Lattice gas on the triangular bilayer, with V₁, V₁′, V₃, W₁ and W₂

The infinite triangular bilayer consists of the integer points (x, y, z) with z = 0 or 1, with metric R² = x² + xy + y² + z². Each site has an occupation n = 0 or 1, and H = Σ V nᵢnⱼ + Σ W nᵢnⱼnₖ, counting each pair once, with couplings labelled by symmetry class. W₁ acts on every image of the equilateral triangle (0,0,0), (1,0,0), (0,1,0) (2 per site). W₂ acts on every image of the right triangle (0,0,0), (1,0,0), (0,0,1) (6 per site).

class | R² | example | pairs per site
1 | 1 | (0,0,0) to (1,0,0), Δz = 0 | 3
1′ | 1 | (0,0,0) to (0,0,1), Δz = ±1 | 1/2
3 | 3 | (0,0,0) to (1,1,0) | 3

Bound the least energy per site E₀ at each density θ from 0 to 1, for (V₁, V₁′, V₃, W₁, W₂) = (20, 11, −5, 4, −1), (3, 3, 1, 1, −1), (20, 8, −5, 2, 1), (4, 1, 1, −2, −1) and (20, 15, 4, 8, 10).

With spatial averages θ = ⟨n⟩, P = ⟨nᵢnⱼ⟩ and T = ⟨nᵢnⱼnₖ⟩, the energy per site is E = 3V₁P₁ + (1/2)V₁′P₁′ + 3V₃P₃ + 2W₁T₁ + 6W₂T₂. An inequality that holds in every state of a small cluster can be averaged over all the cluster's symmetry images. That makes it a linear constraint on these moments in any configuration, periodic or not. Below, a, b, c, … are the values on a cluster's sites, in order, and brackets give the classes of their pairs. Coexisting domains of two structures attain the chord between their points (θ, E). Kanamori's method proves a chord to be E₀ by writing E minus the chord as a sum of nonnegative terms.

For (20, 11, −5, 4, −1), E = 60P₁ + (11/2)P₁′ − 15P₃ + 8T₁ − 6T₂. A search of periodic cells suggests these structures, with moments (θ, P₁, P₁′, P₃, T₁, T₂):
I: the empty lattice; (0, 0, 0, 0, 0, 0); E = 0
II: particles only where x − y − z ≡ 0 mod 3 (6-site cell); (1/3, 0, 0, 1/3, 0, 0); E = −5
III: particles only at (0,0,0), (1,0,1), (0,1,1), with periods (1,1,0), (−1,2,0) (6-site cell); (1/2, 1/6, 0, 1/2, 0, 0); E = 5/2
IV: vacancies only where x − y − z ≡ 0 mod 3 (6-site cell); (2/3, 1/3, 1/3, 2/3, 0, 1/6); E = 65/6
V: the full lattice; (1, 1, 1, 1, 1, 1); E = 105/2

On the pair a (0,0,0), b (1,1,0) [in class 3], L₁ = ⟨b(1−a)⟩ = θ − P₃ ≥ 0.
On the tetrahedron a (0,0,0), b (1,0,0), c (0,1,0), d (0,0,1) [ad in class 1′; abc in T₁; abd, acd in T₂], L₂ = ⟨abc(1−d) + ad(1−b)(1−c)⟩ = P₁′ + T₁ − 2T₂ ≥ 0.
Chord I–II is exact, as E + 15θ = 15L₁ + 3L₂ + 60P₁ + (5/2)P₁′ + 5T₁ ≥ 0.
On (0,0,0), (1,0,0), (0,1,0) [all pairs in class 1], the integer N = a+b+c has ⟨N⟩ = 3θ and ⟨N²⟩ = 3θ + 6P₁, so (N−1)(N−2) ≥ 0 gives L₃ = 1 − 3θ + 3P₁ ≥ 0.
Chord II–III is exact, as E − (45θ − 20) = 15L₁ + 3L₂ + 20L₃ + (5/2)P₁′ + 5T₁ ≥ 0.
On (0,0,0), (0,0,1) [in class 1′], L₄ = ⟨(1−a)(1−b)⟩ = 1 − 2θ + P₁′ ≥ 0.
Chord III–IV is exact, as E − (50θ − 45/2) = 15L₁ + 3L₂ + 20L₃ + (5/2)L₄ + 5T₁ ≥ 0.
On (0,0,0), (1,0,0) [in class 1], L₅ = ⟨(1−a)(1−b)⟩ = 1 − 2θ + P₁ ≥ 0.
On (0,0,0), (1,0,0), (0,1,0) [all pairs in class 1; abc in T₁], ⟨a(1−b)(1−c) + b(1−a)(1−c) + c(1−a)(1−b)⟩ = 3θ − 6P₁ + 3T₁, so L₆ = θ − 2P₁ + T₁ ≥ 0.
Chord IV–V is exact, as E − (125θ − 145/2) = 15L₁ + 3L₂ + (5/2)L₄ + 70L₅ + 5L₆ ≥ 0.

So at chemical potential μ the ground state has θ = 1/3 for −15 < μ < 45, θ = 1/2 for 45 < μ < 50 and θ = 2/3 for 50 < μ < 125. A linear program at fixed θ also bounds E₀, starting from the range that the one-site moment leaves each term alone (Fréchet's inequalities). The table gives its bound at the θ of II, III and IV as larger clusters are admitted, and the worst gap there, relative to the 659/54 by which IV beats a random arrangement with the same θ, which has E = 622/27.

θ | 1/3 | 1/2 | 2/3 | gap
each term alone (Fréchet) | −7 | −21/2 | 47/6 | 107%
plus L on ≤ 3 sites | −7 | −1/2 | 47/6 | 25%
plus L on ≤ 4 sites | −5 | 5/2 | 65/6 | 0

For (3, 3, 1, 1, −1), E = 9P₁ + (3/2)P₁′ + 3P₃ + 2T₁ − 6T₂. The candidates are:
I: θ = 0, E = 0
VI: particles only at (0,0,0), (1,1,1), with periods (2,0,0), (0,2,0) (8-site cell); (1/4, 0, 0, 0, 0, 0); E = 0
VII: particles only where y ≡ 0 mod 2 (4-site cell); (1/2, 1/6, 1/2, 1/6, 0, 1/6); E = 7/4
VIII: vacancies only at (0,0,0), (0,0,1), with periods (2,0,0), (0,2,0) (8-site cell); (3/4, 1/2, 3/4, 1/2, 1/4, 1/2); E = 37/8
V: θ = 1, E = 19/2

On (0,0,0), (1,0,0), (0,0,1) [ab in class 1; abc in T₂], L₇ = ⟨ab(1−c)⟩ = P₁ − T₂ ≥ 0.
Chord I–VI is exact, as E = (3/2)L₂ + 3L₇ + 6P₁ + 3P₃ + (1/2)T₁ ≥ 0.
On the rhombus a (0,0,0), b (1,0,0), c (0,1,0), d (1,1,0) [ab, ac, bc, bd, cd in class 1; ad in 3], N = a+b+c+d has ⟨N⟩ = 4θ and ⟨N²⟩ = 4θ + 10P₁ + 2P₃, so (N−1)(N−2) ≥ 0 gives L₈ = 1 − 4θ + 5P₁ + P₃ ≥ 0.
On a (1,−1,0), b (−1,0,0), c (0,0,0), d (0,1,0), e (0,0,1), add these lines, whose means follow the arrows:
  −(a + b + c + d) → −4θ
  ac + bc + cd → 3P₁
  ce → P₁′
  ab + ad + bd → 3P₃
  −(ace + bce + cde) → −3T₂
Over 2⁵ states the least sum is −1, so L₉ = 1 − 4θ + 3P₁ + P₁′ + 3P₃ − 3T₂ ≥ 0.
On a (0,0,0), b (1,0,0), c (0,1,0), d (1,1,0), e (1,0,1), add:
  −(a + b + c + d) → −4θ
  ab + ac + bc + bd + cd → 5P₁
  be → P₁′
  ad → P₃
  −(abe + bce + bde) → −3T₂
Over 2⁵ states the least sum is −1, so L₁₀ = 1 − 4θ + 5P₁ + P₁′ + P₃ − 3T₂ ≥ 0.
Chord VI–VII is exact, as E − (7θ − 7/4) = (3/2)L₇ + (1/4)L₈ + (5/8)L₉ + (7/8)L₁₀ + 2T₁ ≥ 0.
On the sites of L₆, L₁₁ = ⟨(1−a)(1−b)(1−c)⟩ = 1 − 3θ + 3P₁ − T₁ ≥ 0.
On the centred triangle a (1,−1,0), b (−1,0,0), c (0,0,0), d (0,1,0) [ac, bc, cd in 1; ab, ad, bd in 3], N = a+b+c+d has ⟨N⟩ = 4θ and ⟨N²⟩ = 4θ + 6P₁ + 6P₃, so (N−2)(N−3) ≥ 0 gives L₁₂ = 3 − 8θ + 3P₁ + 3P₃ ≥ 0.
On the sites of L₁₀, add:
  −(a + b + d) → −3θ
  ab + bd → 2P₁
  be → P₁′
  ad → P₃
  abc + bcd → 2T₁
  −(abe + bce + bde) → −3T₂
Over 2⁵ states the least sum is −1, so L₁₃ = 1 − 3θ + 2P₁ + P₁′ + P₃ + 2T₁ − 3T₂ ≥ 0.
Chord VII–VIII is exact, as E − ((23/2)θ − 4) = (3/2)L₇ + L₁₁ + (1/2)L₁₂ + (3/2)L₁₃ ≥ 0.
On the sites of L₁, L₁₄ = ⟨(1−a)(1−b)⟩ = 1 − 2θ + P₃ ≥ 0.
Chord VIII–V is exact, as E − ((39/2)θ − 10) = (3/2)L₂ + 7L₅ + (1/2)L₆ + 3L₇ + 3L₁₄ ≥ 0.
So θ = 1/4 for 0 < μ < 7, θ = 1/2 for 7 < μ < 23/2 and θ = 3/4 for 23/2 < μ < 39/2.

For (20, 8, −5, 2, 1), E = 60P₁ + 4P₁′ − 15P₃ + 4T₁ + 6T₂. The candidates are:
I: θ = 0, E = 0
II: θ = 1/3, E = −5
III: θ = 1/2, E = 5/2
IV: θ = 2/3, E = 37/3
IX: vacancies only at (0,0,0), with periods (1,1,0), (−1,2,0) (6-site cell); (5/6, 2/3, 2/3, 5/6, 1/2, 1/2); E = 211/6
V: θ = 1, E = 59

Chord I–II is exact, as E + 15θ = 15L₁ + 60P₁ + 4P₁′ + 4T₁ + 6T₂ ≥ 0.
Chord II–III is exact, as E − (45θ − 20) = 15L₁ + 20L₃ + 4P₁′ + 4T₁ + 6T₂ ≥ 0.
On the square a (0,0,0), b (1,0,0), c (0,0,1), d (1,0,1), add:
  −(a + b + c + d) → −4θ
  abc + abd + acd + bcd → 4T₂
Over 2⁴ states the least sum is −2, so L₁₅ = 1 − 2θ + 2T₂ ≥ 0.
Chord III–IV is exact, as E − (59θ − 27) = 15L₁ + 20L₃ + 4L₄ + 3L₁₅ + 4T₁ ≥ 0.
On a (0,0,0), b (1,0,0), c (0,1,0), d (0,0,1), e (1,0,1), f (0,1,1), add:
  −2(ab + ac + bc + de + df + ef) → −12P₁
  −2(ad + be + cf) → −6P₁′
  2(abc + def) → 4T₁
  abd + abe + acd + acf + ade + adf + bce + bcf + bde + bef + cdf + cef → 12T₂
Over 2⁶ states the least sum is −4, so L₁₆ = 2 − 6P₁ − 3P₁′ + 2T₁ + 6T₂ ≥ 0.
Chord IV–IX is exact, as E − (137θ − 79) = 15L₁ + 7L₄ + 70L₅ + 2L₆ + L₁₆ ≥ 0.
On (0,0,0), (1,0,0), (0,0,1) [ab in 1; ac in 1′; abc in T₂], L₁₇ = ⟨a(1−b)(1−c)⟩ = θ − P₁ − P₁′ + T₂ ≥ 0.
Chord IX–V is exact, as E − (143θ − 84) = 15L₁ + 10L₄ + 74L₅ + 4L₆ + 6L₁₇ ≥ 0.
So θ = 1/3 for −15 < μ < 45, θ = 1/2 for 45 < μ < 59, θ = 2/3 for 59 < μ < 137 and θ = 5/6 for 137 < μ < 143.

For (4, 1, 1, −2, −1), E = 12P₁ + (1/2)P₁′ + 3P₃ − 4T₁ − 6T₂. The candidates are:
I: θ = 0, E = 0
VI: θ = 1/4, E = 0
X: particles only where 5x − y ≡ 0, 1, 3, 4, 6, 13 mod 15 (30-site cell); (2/5, 2/15, 2/5, 1/15, 1/15, 2/15); E = 14/15
XI: vacancies only where y ≡ 0 mod 3 (6-site cell); (2/3, 4/9, 2/3, 1/3, 1/3, 4/9); E = 8/3
V: θ = 1, E = 11/2

On the sites of L₆, ⟨ab(1−c) + ac(1−b) + bc(1−a)⟩ = 3P₁ − 3T₁, so L₁₈ = P₁ − T₁ ≥ 0.
Chord I–VI is exact, as E = 6L₇ + 4L₁₈ + 2P₁ + (1/2)P₁′ + 3P₃ ≥ 0.
On the sites of L₁₂, N = a+b+c+d has ⟨N⟩ = 4θ and ⟨N²⟩ = 4θ + 6P₁ + 6P₃, so (N−1)(N−2) ≥ 0 gives L₁₉ = 1 − 4θ + 3P₁ + 3P₃ ≥ 0.
On the rhombus a (0,0,0), b (1,0,0), c (0,1,0), d (1,1,0) [ab, ac, bc, bd, cd in 1; ad in 3; abc, bcd in T₁], L₂₀ = ⟨abd(1−c) + acd(1−b) + bc(1−a)(1−d) + (1−a)(1−b)(1−c)(1−d)⟩ = 1 − 4θ + 6P₁ + P₃ − 4T₁ ≥ 0.
On a (1,−1,0), b (0,0,0), c (1,0,0), d (2,0,0), e (0,1,0), f (1,1,0), add:
  −(a + c + d + e) → −4θ
  ac + bc + cd + ce + cf → 5P₁
  ad + ae + de → 3P₃
  −(abc + bce + cdf + cef) → −4T₁
Over 2⁶ states the least sum is −1, so L₂₁ = 1 − 4θ + 5P₁ + 3P₃ − 4T₁ ≥ 0.
Chord VI–X is exact, as E − ((56/9)θ − 14/9) = (9/2)L₇ + (1/2)L₉ + (1/18)L₁₉ + (5/6)L₂₀ + (1/6)L₂₁ ≥ 0.
Chord X–XI is exact, as E − ((13/2)θ − 5/3) = (25/6)L₇ + (2/3)L₉ + (1/6)L₁₇ + L₂₀ ≥ 0.
On the tetrahedron a (−1,0,0), b (0,0,0), c (0,1,0), d (0,0,1) [ab, bc in 1; bd in 1′; ac in 3; abd, bcd in T₂], L₂₂ = ⟨abc(1−d) + d(1−a)(1−c) + (1−a)(1−b)(1−c)(1−d)⟩ = 1 − 3θ + 2P₁ + P₁′ + P₃ − 2T₂ ≥ 0.
Chord XI–V is exact, as E − ((17/2)θ − 3) = 5L₇ + (3/2)L₁₄ + L₂₀ + (1/2)L₂₂ ≥ 0.
So θ = 1/4 for 0 < μ < 56/9, θ = 2/5 for 56/9 < μ < 13/2 and θ = 2/3 for 13/2 < μ < 17/2. At θ = 2/3 the linear program's bound, with Fréchet's inequalities always kept, drops from 8/3 to 38/15 without L₇ and 89/36 without L₂₀. No other single L matters there.

For (20, 15, 4, 8, 10), E = 60P₁ + (15/2)P₁′ + 12P₃ + 16T₁ + 60T₂. The candidates are:
I: θ = 0, E = 0
VI: θ = 1/4, E = 0
XII: particles only where y + z ≡ 0 mod 2 (4-site cell); (1/2, 1/6, 0, 1/6, 0, 0); E = 12
IV: θ = 2/3, E = 81/2
XIII: vacancies only at (0,0,0), (0,1,1), with periods (2,0,0), (0,2,0) (8-site cell); (3/4, 1/2, 1/2, 1/2, 1/4, 1/3); E = 255/4
XIV: vacancies only where x − y + 3z ≡ 0 mod 6 (12-site cell); (5/6, 2/3, 2/3, 13/18, 1/2, 1/2); E = 275/3
XV: vacancies only at (0,0,1), with periods (2,0,0), (0,2,0) (8-site cell); (7/8, 3/4, 3/4, 3/4, 5/8, 5/8); E = 857/8
V: θ = 1, E = 311/2

Chord I–VI is exact, as E = 60P₁ + (15/2)P₁′ + 12P₃ + 16T₁ + 60T₂ ≥ 0.
Chord VI–XII is exact, as E − (48θ − 12) = 12L₈ + (15/2)P₁′ + 16T₁ + 60T₂ ≥ 0.
On the sites of L₈, N = a+b+c+d has ⟨N⟩ = 4θ and ⟨N²⟩ = 4θ + 10P₁ + 2P₃, so (N−2)(N−3) ≥ 0 gives L₂₃ = 3 − 8θ + 5P₁ + P₃ ≥ 0.
Chord XII–IV is exact, as E − (171θ − 147/2) = (15/2)L₄ + 30L₁₅ + 12L₂₃ + 16T₁ ≥ 0.
Chord IV–XIII is exact, as E − (279θ − 291/2) = (75/2)L₄ + 48L₅ + 4L₁₁ + 10L₁₆ + 12L₂₃ ≥ 0.
On a (1,−1,0), b (0,0,0), c (1,0,0), d (2,0,0), e (0,1,0), f (1,1,0), g (1,−1,1), k (0,0,1), l (1,0,1), m (2,0,1), o (0,1,1), p (1,1,1), add:
  2(b + c + f + k + l + p) → 12θ
  −2(ab + ac + be + cd + df + ef + gk + gl + ko + lm + mp + op) − 3(bc + cf + kl + lp) − 4(ce + lo) → −44P₁
  −3(ag + bk + dm + fp) → −12P₁′
  ad + ae + de + gm + go + mo → 6P₃
  2(abc + bce + cdf + cef + gkl + klo + lmp + lop) → 16T₁
  abg + acg + agk + agl + bck + bek + bkl + bko + cdm + cel + cfp + clo + dfm + dlm + dmp + efp + flp + fop → 18T₂
Over 2¹² states the least sum is −6, so L₂₄ = 3 + 6θ − 22P₁ − 6P₁′ + 3P₃ + 8T₁ + 9T₂ ≥ 0.
Chord XIII–XIV is exact, as E − (335θ − 375/2) = (87/2)L₄ + 100L₅ + 24L₁₁ + 4L₁₆ + 4L₂₄ ≥ 0.
On a cluster of 12 sites, optimized weights (not listed), checked on all 2¹² states, give L₂₅ = 4 + 24θ − 58P₁ − 13P₁′ + 6P₃ + 20T₁ + 18T₂ ≥ 0.
Chord XIV–XV is exact, as E − (371θ − 435/2) = (115/2)L₄ + 128L₅ + 24L₁₁ + 24L₁₇ + 2L₂₅ ≥ 0.
Chord XV–V is exact, as E − (387θ − 463/2) = (135/2)L₄ + 152L₅ + 16L₆ + 12L₁₄ + 60L₁₇ ≥ 0.
So θ = 1/4 for 0 < μ < 48, θ = 1/2 for 48 < μ < 171, θ = 2/3 for 171 < μ < 279, θ = 3/4 for 279 < μ < 335, θ = 5/6 for 335 < μ < 371 and θ = 7/8 for 371 < μ < 387.

The searches whose results were kept took 2 s.